Two strictly correlated electrons in a dome-shaped dot with a Gaussian core

In the continuous plane, two electrons have a density ρ that is the sum of a part ∝ exp(−r²), holding 1.5, and a part ∝ (1 − r²/36) for r < 6, holding 0.5. Pairs at distance d repel with w = exp(−d/5)/d. V is the least mean repulsion of any plan, a joint distribution of the two positions with density ρ.

Bounds on the repulsion are rounded outwards (lower ones down, upper ones up). Gaps come from the printed numbers.

The distance is at most r₁ + r₂, with equality on opposite sides of the centre. Its mean is therefore at most ∫rρ ≈ 1.5·0.8862 + 0.5·3.2 ≈ 2.929, and as w is falling and convex, V ≥ w(∫rρ) ≥ 0.190. Convexity also makes it best to match small radii with large ones, since swapping partners brings two distances closer together whenever one pair has both larger radii. With N(r) the mean number within r, the optimal plan has N(r₁) = t and N(r₂) = 2 − t, for t uniform in (0, 1). The two radii meet at r = 1.02.

To bound its energy, cut t into K equal slices. Since w is convex, a pair's mean repulsion in a slice is at least w at its mean distance (Jensen), and at most the chord of w there, drawn across all distances that the positions' ranges allow (w at the least, if they are unbounded). For K = 5, with the chords from unrounded radii:
t | inner radius | outer radius | mean distance | repulsion ≥ | ≤
0 to 0.2 | 0 to 0.374 | 3.64 to ∞ | 0.2461 + 4.526 | 0.0806 | 0.1329
0.2 to 0.4 | 0.374 to 0.550 | 2.12 to 3.64 | 0.4655 + 2.856 | 0.1549 | 0.1751
0.4 to 0.6 | 0.550 to 0.704 | 1.50 to 2.12 | 0.6278 + 1.746 | 0.2620 | 0.2727
0.6 to 0.8 | 0.704 to 0.857 | 1.22 to 1.50 | 0.779896 + 1.34585 | 0.3075 | 0.3123
0.8 to 1 | 0.857 to 1.02 | 1.02 to 1.22 | 0.93729 + 1.1157 | 0.3230 | 0.3269

Averaging over the slices, with the last upper bound standing for V in gap/V:
K | V ≥ | V ≤ | gap/V | time
1 | 0.190 | 0.799 | 268% | <0.01 s
2 | 0.217 | 0.376 | 70% | <0.01 s
5 | 0.22560 | 0.24398 | 8.1% | 0.01 s
20 | 0.22707 | 0.22831 | 0.55% | 0.03 s
100 | 0.227170 | 0.227240 | 0.031% | 0.1 s
500 | 0.2271743 | 0.2271790 | 0.0021% | 0.6 s

The dual certificate is the Kantorovich potential u, with u′(r) = w′(r + f), where f is the partner's radius, and u(∞) = 0. Then u(r₁) + u(r₂) − w(d) is greatest on the plan, where it equals 0.563, so V = ∫ρu − 0.563. Uncertified values:
r | N(r) | f | w(r + f) | u(r) | u(f)
0.081 | 0.010 | 5.56 | 0.057 | 0.561 | 0.059
0.18 | 0.049 | 4.98 | 0.069 | 0.559 | 0.073
0.32 | 0.149 | 4.04 | 0.096 | 0.554 | 0.104
0.47 | 0.303 | 2.82 | 0.157 | 0.545 | 0.174
0.59 | 0.451 | 1.88 | 0.247 | 0.532 | 0.278
0.7 | 0.595 | 1.505 | 0.292 | 0.513 | 0.341
0.82 | 0.753 | 1.273 | 0.314 | 0.488 | 0.389
0.94 | 0.904 | 1.11 | 0.324 | 0.462 | 0.424
1.1 | 1.086 | 0.948 | 0.324 | 0.426 | 0.460
1.3 | 1.269 | 0.803 | 0.312 | 0.383 | 0.492
2.1 | 1.597 | 0.553 | 0.222 | 0.247 | 0.537
4 | 1.846 | 0.326 | 0.097 | 0.106 | 0.554